Boundary terms in a cluster bound for the Hubbard model of polydendralene

An infinite chain of C2H2 units is modelled by one π orbital on each of the sites A, B (carbon). Each cell's bonds, with the far end's cell offset in brackets, are of two types:
  α: A–B, with t = 2.6
  β: A–A(1), with t = 2.2
Coordination numbers are 3 for A, and 1 for B.

  H = −Σ_bonds t T_ij + Σ_sites (U/2) q_i²,

with T_ij = Σ_σ (c†_iσ c_jσ + h.c.) and q_i = n_i − 1. Here U = 8. Energies are in eV. There is n = 1 electron per site, and e is the ground-state energy per site.

Take the cluster A0 B0 A1 B1 A2 B2, with sites numbered 1 to 6 in that order. Sites are named by position, so B1 is site B of cell 1. Which equalities between the means of equivalent operators raise its lower bound on e most, once the weights of H's own terms are optimized?

Bounds are rounded outwards (lower ones down, upper ones up). Gaps and percentages come from the printed numbers.

Averaging a ground state over the lattice's symmetries keeps its energy and gives equivalent terms equal means. So if a cluster operator h has the same total coefficient, for each type of term, as one cell of H, then 2e = ⟨h⟩, which is at least the lowest level λ of h over all sectors of particle number and Sᶻ. Particle–hole symmetry makes a chemical potential unnecessary. A cluster's means refer to the lowest state of h, or to a mixture if there are several. The cluster has the bonds α 12 34 56, β 13 35. Equal weights give
  h = −(13/15)(T_12 + T_34 + T_56) − 1.1(T_13 + T_35) + (4/3)(q_1² + q_2² + q_3² + q_4² + q_5² + q_6²),
and e ≥ −1.7610. The largest sector has 400 states. Some of the means that should agree are (uncertified)
  q_1² 0.272, q_3² 0.325;
  q_2² 0.193, q_4² 0.174;
  T_12 1.391, T_34 1.185.
The optimized weights round to
  h = −0.12(T_12 + T_56)/2 − 2.48 T_34 − 2.2(T_13 + T_35)/2 + 0.11(q_1² + q_5²)/2 + 3.89 q_3² + 0.16(q_2² + q_6²)/2 + 3.84 q_4².
With 0, 1, 2, … electrons the lowest levels are about 8.00, 1.46, −2.71, −2.97, −3.10, −3.19, −3.258, −3.19, −3.10, −2.97, −2.71, 1.46, 8.00. The proved minimum gives e ≥ −3.2583/2 ≥ −1.6292.

Upper bounds come from trial states. Uncorrelated sites, filled at random so as to minimize just the on-site terms, have energy 0. A Hartree–Fock state in a doubled cell (local spins up to 0.40, hardly any net spin) gives e ≤ −1.2907. Matrix-product states of bond dimension 16 and 40 give e ≤ −1.5828 and −1.5841. A gap is the distance from a lower bound to −1.5841, relative to the energy 1.5841 gained over the uncorrelated sites.

If operators F and G are equivalent in the lattice, a multiple of F − G may be added to h, and the best one forces ⟨F⟩ = ⟨G⟩. Below, operators are averaged over the permutations generated by (1 5)(2 6). We write S_i for the spin at i, X_ij = Σ_σ (c†_iσ c_jσ + h.c.)(n_i,−σ − ½), Y_ij = Σ_σ (c†_iσ c_jσ + h.c.)(n_i,−σ − n_j,−σ)², S_ij = ½ c†_i σ c_j + h.c. (σ being the Pauli matrices) and R_kij = c†_k↑ c†_k↓ (c_i↓ c_j↑ + c_j↓ c_i↑) + h.c. For the five types of operator whose means disagree most, among simple ones on up to three orbitals, imposing just the most violated relation gives
  S_2·S_14 − S_4·S_23, with mean 0.102: e ≥ −1.6219;
  X_14 − X_32, with mean 0.078: e ≥ −1.6138;
  Y_12 − Y_34, with mean 0.063: e ≥ −1.6213;
  q_3² T_24 − q_1² T_24, with mean 0.057: e ≥ −1.6204;
  S_1·S_23 − S_3·S_14, with mean 0.045: e ≥ −1.6227.
Each step below makes such trials and keeps the best, reoptimizing all coefficients. An arrow is a translation, and ~ another symmetry.
step | F | G | their sites | ⟨F⟩, ⟨G⟩ before | both after | lower bound | its rise as a share of the starting gap
1 | X_14 | X_32 | A0 B1 ~ A1 B0 | 0.122, 0.044 | 0.065 | −1.6138 | 34%
2 | R_123 | R_314 | A0 B0 A1 ~ A1 A0 B1 | 0.208, 0.191 | 0.192 | −1.6100 | 8.4%
3 | X_41 | X_23 | B1 A0 ~ B0 A1 | 0.039, 0.006 | 0.026 | −1.6050 | 11%
4 | q_3 T_14 | q_1 T_23 | A1 A0 B1 ~ A0 B0 A1 | −0.186, −0.201 | −0.188 | −1.6028 | 4.9%
5 | Y_12 | Y_34 | A0 B0 → A1 B1 | 1.330, 1.271 | 1.275 | −1.6008 | 4.4%
6 | q_4² T_13 | q_2² T_13 | B1 A0 A1 ~ B0 A0 A1 | 0.111, 0.105 | 0.111 | −1.5991 | 3.8%
7 | S_4·S_23 | S_2·S_14 | B1 B0 A1 ~ B0 A0 B1 | 0.238, 0.234 | 0.237 | −1.5991 | 0%

At step 3 the largest mismatch, 0.037 between Y_12 and Y_34, would have gained 0.0018, against 0.0050 for the one kept.

Optimizing the weights of H's terms imposes 3 relations and gives −1.6292. Whole families, with P_ij = c†_i↑ c†_i↓ c_j↓ c_j↑ + h.c., add to that:
family | more relations | lower bound | share of that gap closed
+ q_k² S_i·S_j | 6 | −1.6043 | 55%
+ R_kij | 2 | −1.6122 | 38%
+ X_ij | 2 | −1.6127 | 37%
+ S_i·S_j | 2 | −1.6156 | 30%
+ P_ij | 2 | −1.6166 | 28%
+ q_k T_ij | 2 | −1.6169 | 27%
+ q_k² T_ij | 4 | −1.6172 | 27%
+ S_k·S_ij | 2 | −1.6188 | 23%
+ q_i q_j | 2 | −1.6191 | 22%
+ Y_ij | 1 | −1.6213 | 18%
+ q_i² q_j² | 2 | −1.6243 | 11%
+ the families on up to two orbitals together | 11 | −1.6055 | 53%
+ the families on up to three orbitals together | 27 | −1.5986 | 68%
The first eight families' largest mismatches at the optimized weights are q_3² S_1·S_4 0.006 against q_1² S_2·S_3 −0.018; R_123 0.228 against R_314 0.188; X_14 0.122 against X_32 0.044; S_1·S_4 0.100 against S_2·S_3 0.068; P_23 −0.002 against P_14 −0.019; q_3 T_14 −0.188 against q_1 T_23 −0.228; q_3² T_24 −0.112 against q_1² T_24 −0.169; S_2·S_14 0.266 against S_4·S_23 0.164.
The last row took 2 s from a warm start, and the seven chosen relations reach 98% of its gain over their starting point.

The gap 0.0145 of the best bound splits among the terms of H by the difference of their uncertified means:
term | coefficient per site | mean in the bound | in the best trial state | part of the gap
q_i² on A | 2 | 0.27091 | 0.26553 | −0.01076
q_i² on B | 2 | 0.19515 | 0.20131 | 0.01232
T_ij on α bonds | −1.3 | 1.40417 | 1.44800 | −0.05698
T_ij on β bonds | −1.1 | 0.64111 | 0.57770 | 0.06975
These approximate parts add up to 0.01433.

Result: −1.5986 ≤ e ≤ −1.5841 eV, a gap of 0.92%. The lower bound comes from adding the families on up to three orbitals together, by a separate certificate that is not shown. The best mean-field energy found, −1.2907, is too high by 0.2934 to 0.3079.